Weighted clusters for the spin-1/2 Heisenberg model on the stacked triangular lattice, J = (0.2, 1)

Spins 1/2 sit on the infinite stacked triangular lattice (identical layers directly above each other). Its 3D cell has one site (A), and A(1,0,0) is A shifted by (1,0,0) cells. Each cell's four bonds form two symmetry classes:
class 1, J₁ = 0.2: A–A(1,0,0), A–A(0,1,0), A–A(1,−1,0) (in a layer, making sheets)
class 2, J₂ = 1: A–A(0,0,1) (between layers, making chains)
H = Σ J Sᵢ·Sⱼ counts each bond once, with ħ = 1. Bound the ground-state energy per site, e.

Bounds are rounded outwards (lower ones down, upper ones up). Unless stated otherwise, gaps and percentages come from the printed numbers.

Let c₁, c₂ be the means of ⟨S·S⟩ over each class. Then e = 0.6 c₁ + c₂. Adding angular momenta shows c₁ + 2c₂ ≥ −5/4 on a three-arm star (A, A(1,0,0), A(0,0,1), A(0,0,−1)) and 2c₁ + 2c₂ ≥ −3/2 on a four-arm star (A, A(1,0,0), A(−1,0,0), A(0,0,1), A(0,0,−1)). Multiplying by 0.4 and 0.1 and summing gives e ≥ −0.6500.

Any state bounds e from above. These repeat a unit along the given cell vectors, perhaps with commuting or disjoint gates on top, so that interval arithmetic can evaluate them on the infinite lattice.
optimized unit | repeated by | e ≤
six unentangled spins | (2,−1,0) (1,1,0) (0,0,2) | −0.325 + 10⁻⁶
six spins with 24 commuting gates exp(−iθSᶻSᶻ), one a bond, in local axes | (2,−1,0) (1,1,0) (0,0,2) | −0.4518
one 14-site cluster | (3,−1,−1) (1,0,2) (0,2,0) | −0.4427
one 14-site cluster joined by one 4-site gate | (3,−1,−1) (1,0,2) (0,2,0) | −0.4525

For Anderson's cluster bound, spread one cell's total couplings, 0.6 for c₁ and 1 for c₂, over the matching terms in a cluster, to make an operator W. Averaged over its symmetry copies, ⟨W⟩ = e in the ground state, so e ≥ λ for its lowest eigenvalue λ. The weights can be tuned, and other terms added with weights that cancel over equivalent places, since neither changes that average. These are six of 44 clusters tried with tuned weights, each the best trade-off of bound and simplicity in its size range, except IV, picked as a weaker contrast:
I, a class-1 bond with two of its twelve neighbours: A, A(1,0,0), A(0,0,1), A(0,0,−1)
II, a class-1 bond with six of its twelve neighbours: A, A(1,0,0), A(0,1,0), A(1,−1,0), A(0,0,1), A(0,0,−1), A(1,0,1), A(1,0,−1)
III, A with its eight neighbours and two further sites: A, A(0,0,1), A(0,0,−1), A(0,0,2), A(0,0,−2), A(1,0,0), A(−1,0,0), A(0,1,0), A(0,−1,0), A(1,−1,0), A(−1,1,0)
IV, a class-1 triangle with nine of its 15 neighbours: A, A(1,0,0), A(0,1,0), A(1,1,0), A(1,−1,0), A(−1,1,0), A(0,0,1), A(0,0,−1), A(1,0,1), A(1,0,−1), A(0,1,1), A(0,1,−1)
V, A with its eight neighbours and four further sites: A, A(0,0,1), A(0,0,−1), A(0,0,2), A(0,0,−2), A(0,0,3), A(0,0,−3), A(1,0,0), A(−1,0,0), A(0,1,0), A(0,−1,0), A(1,−1,0), A(−1,1,0)
VI, A with its eight neighbours and six further sites: A, A(0,0,1), A(0,0,−1), A(0,0,2), A(0,0,−2), A(0,0,3), A(0,0,−3), A(0,0,4), A(0,0,−4), A(1,0,0), A(−1,0,0), A(0,1,0), A(0,−1,0), A(1,−1,0), A(−1,1,0)

The table has certified lower bounds on e, with the number of free weights in brackets. The gap is from a row's best bound to the best trial state's energy, relative to that energy's magnitude, 0.4525.
cluster | sites | bonds by class | equal weights | tuned weights | added pair terms | added four-site terms | gap | seconds
I | 4 | 1+2 | −0.6695 | none free | none free | none free | 48% | <0.1
II | 8 | 7+4 | −0.5885 | −0.5510 (2) | −0.5478 (3) | −0.5458 (6) | 21% | 0.5
III | 11 | 12+4 | −0.6222 | −0.5287 (2) | −0.5284 (3) | none free | 17% | 0.4
IV | 12 | 15+6 | −0.5572 | −0.5442 (2) | −0.5426 (3) | −0.5424 (25) | 20% | 1
V | 13 | 12+6 | −0.6129 | −0.5162 (3) | −0.5126 (7) | −0.5123 (25) | 13% | 2
VI | 15 | 12+8 | −0.6072 | −0.5150 (4) | −0.5117 (13) | not run | 13% | 7
On VI, tuned weights close 60% of the gap from −0.6072 and added pair terms 2.1%. The 11 sites of III beat the 12 of IV by 0.014.

Number the sites of V from 1 to 13. Each row's terms share its weight evenly.
for | terms | equal weight | mean in a ground state of that W | tuned weight
c₁ | 1–8, 1–9, 1–10, 1–11, 1–12, 1–13 | 0.3 | 0.000 | 0.501
c₁ | 8–10, 8–12, 9–11, 9–13, 10–13, 11–12 | 0.3 | −0.467 | 0.099
c₂ | 1–2, 1–3 | 1/3 | −0.462 | 0.646
c₂ | 2–4, 3–5 | 1/3 | −0.347 | 0.259
c₂ | 4–6, 5–7 | 1/3 | −0.610 | 0.095
Equal weights let c₁ be −0.467 on 8–10 but 0.000 on the equivalent 1–8. Tuning gives these two terms the weights 0.017 and 0.084, and both means become −0.131 in a mixture of the tuned W's lowest states. For total Sᶻ = 1/2, 3/2, 5/2, 7/2, 9/2, W's lowest levels are −0.5162, −0.5162, −0.5162, −0.5137, −0.4242, and no other sector goes below the least of them. With these rounded weights, interval Cholesky factorization proves W ≥ −0.5163, so e ≥ −0.5163. The table's −0.5162 comes from a separate certificate, with the weights tuned to seven decimals.

That optimum still tells apart operators that the lattice makes equivalent. Added terms equalize the sets (a) and (b) in turn, each the best of up to four tried, using three of the four further free weights.
set | added terms | mean just before its turn | weight
(a) | S·S on 1–4, 1–5 | 0.201 | −0.187
(a) | S·S on 2–3 | 0.212 | −0.014
(a) | S·S on 2–6, 3–7 | 0.203 | 0.201
(b) | S·S on 1–6, 1–7 | −0.175 | 0.119
(b) | S·S on 2–5, 3–4 | −0.203 | −0.119
The five earlier weights are now 0.502, 0.098, 0.698, 0.193, 0.109. With this rounding, W ≥ −0.5127, so e ≥ −0.5127, a gain of 0.0036. With unrounded weights, the two steps bring 57% and 43% of the gain. The table's −0.5126 comes from a separate certificate, with all seven free weights tuned to seven decimals.

The best lower bound is the table's entry for VI with added pair terms, whose certificate isn't printed. So −0.5117 ≤ e ≤ −0.4525, which is 0.1275 to 0.1867 below the unentangled state's −0.325. Diagonalizing 16 sites with periods (2,0,1) (2,−2,−1) (0,2,−2) gives an uncertified −0.5149, which the lower bound rules out for the infinite lattice.
uncertified mean | optimum of cluster VI | best trial state | difference × coefficient in e
c₁ | −0.1309 | −0.0313 | 0.0598
c₂ | −0.4331 | −0.4337 | −0.0006
The last column adds up to 0.0592, which is cluster VI's gap.

Retuning cluster V, without added terms, at other values of J₁ gives these bounds, beside its uncertified means:
J₁ | e ≥ | c₁ | c₂
−0.4 | −0.6656 | 0.22 | −0.40
−0.2 | −0.5409 | 0.19 | −0.43
0 | −0.4564 | 0.01 | −0.46
0.4 | −0.6026 | −0.15 | −0.42
0.6 | −0.6988 | −0.17 | −0.40
1 | −0.9071 | −0.18 | −0.37
Used as a trial state at another J₁, the original ground state has energy e + (3c₁)(J₁ − 0.2), which can't be below that row's bound. Since e ≤ −0.4525, J₁ = 1 gives c₁ ≥ (−0.9071 + 0.4525)/2.4 ≥ −0.190 and J₁ = 0 gives c₁ ≤ (−0.4564 + 0.4525)/(−0.6) ≤ 0.007.